The saturation field of a spin-(1, ½, 1, ½) Heisenberg strip with four sites, one triangle and one pendant spin per cell

Each cell n ∈ ℤ has spins aₙ, bₙ, cₙ and dₙ of lengths 1, ½, 1 and ½ (ħ = 1), and

H = H₀ − h Sᶻ_total, with H₀ = Σₙ [aₙ·bₙ + bₙ·cₙ + aₙ·cₙ + bₙ·dₙ + cₙ·aₙ₊₁].

Bracket h_sat, the least h at which the polarized state is a ground state.

Upper bounds are rounded up.

The polarized state has ⟨H₀⟩ = 2 × 1/2 + 2 × 1 + 1/4 = 3.25 per cell. A magnon (one spin lowered by a step) of momentum k costs an eigenvalue of h + T, where the Hermitian matrix T has

T_aa = −2.5, T_bb = −2.5, T_cc = −2.5, T_dd = −0.5, T_ab = 0.5√2, T_ac = 1 + e^(−ik), T_ad = 0, T_bc = 0.5√2, T_bd = 0.5, T_cd = 0.

With u = cos k, det(h + T) = h⁴ − 8h³ − 2uh² + 19.25h² + 7uh − 13.75h − 2.5u + 2.5. This is h(h − 3)(h − 0.5)(h − 4.5) at k = 0 and (h − 2.5)(h³ − 5.5h² + 7.5h − 2) at k = π. Over all k, the largest root in h occurs at k = 0. Below it a magnon lowers the energy, so h_sat ≥ h₁ = 4.5, where det(h + T) = −11.5(u − 1).

For each spin let ν = s − Sᶻ and β = S⁺/√(2s). Then, summing the quadratic form over sites, H = const + β†(h + T)β + V, with

V = Σₙ [ν(aₙ)ν(bₙ) + ν(bₙ)ν(cₙ) + ν(aₙ)ν(cₙ) + ν(bₙ)ν(dₙ) + ν(cₙ)ν(aₙ₊₁) + (h − 2.5) ν(aₙ)(ν(aₙ) − 1)/2 + (h − 2.5) ν(cₙ)(ν(cₙ) − 1)/2].

At h = 4.5, with |A|² = A†A, β†(h + T)β = Σₙ [(1/16) |b⁺ₙ + 8d⁺ₙ|² + (1/496) |8a⁺ₙ + 31b⁺ₙ + 8c⁺ₙ|² + (23/62) |a⁺ₙ + c⁺ₙ|² + (1/2) |c⁺ₙ + a⁺ₙ₊₁|²]. Every part is nonnegative at h₁, so h_sat = h₁ exactly.

For comparison, H is the sum of the translates of

K = a₁·b₁ + b₁·c₁ + a₁·c₁ + b₁·d₁ + c₁·a₂ − h[(1/2) (aᶻ₁ + aᶻ₂) + bᶻ₁ + cᶻ₁ + dᶻ₁],

whose polarized state lies below all its states with 1, 2, 3 and 4 magnons beyond h ≈ 4.5741, 3.933, 3.367 and 2.910 respectively (no larger number needs more than the highest of these), so h_sat ≤ 4.575. Adding to K the best terms that cancel between translates gives 4.50001.

With coupling g on cₙ·aₙ₊₁, the cluster b₁…d₂ confirms each h₁ as h_sat to 0.00001:

g | h₁ | reached at
−1 | 3 | k = 0
0.25 | 3.0782 | k = π
0.5 | 3.5 | k = 0
1.5 | 5.5 | k = 0
2 | 6.5 | k = 0
3 | 8.5 | k = 0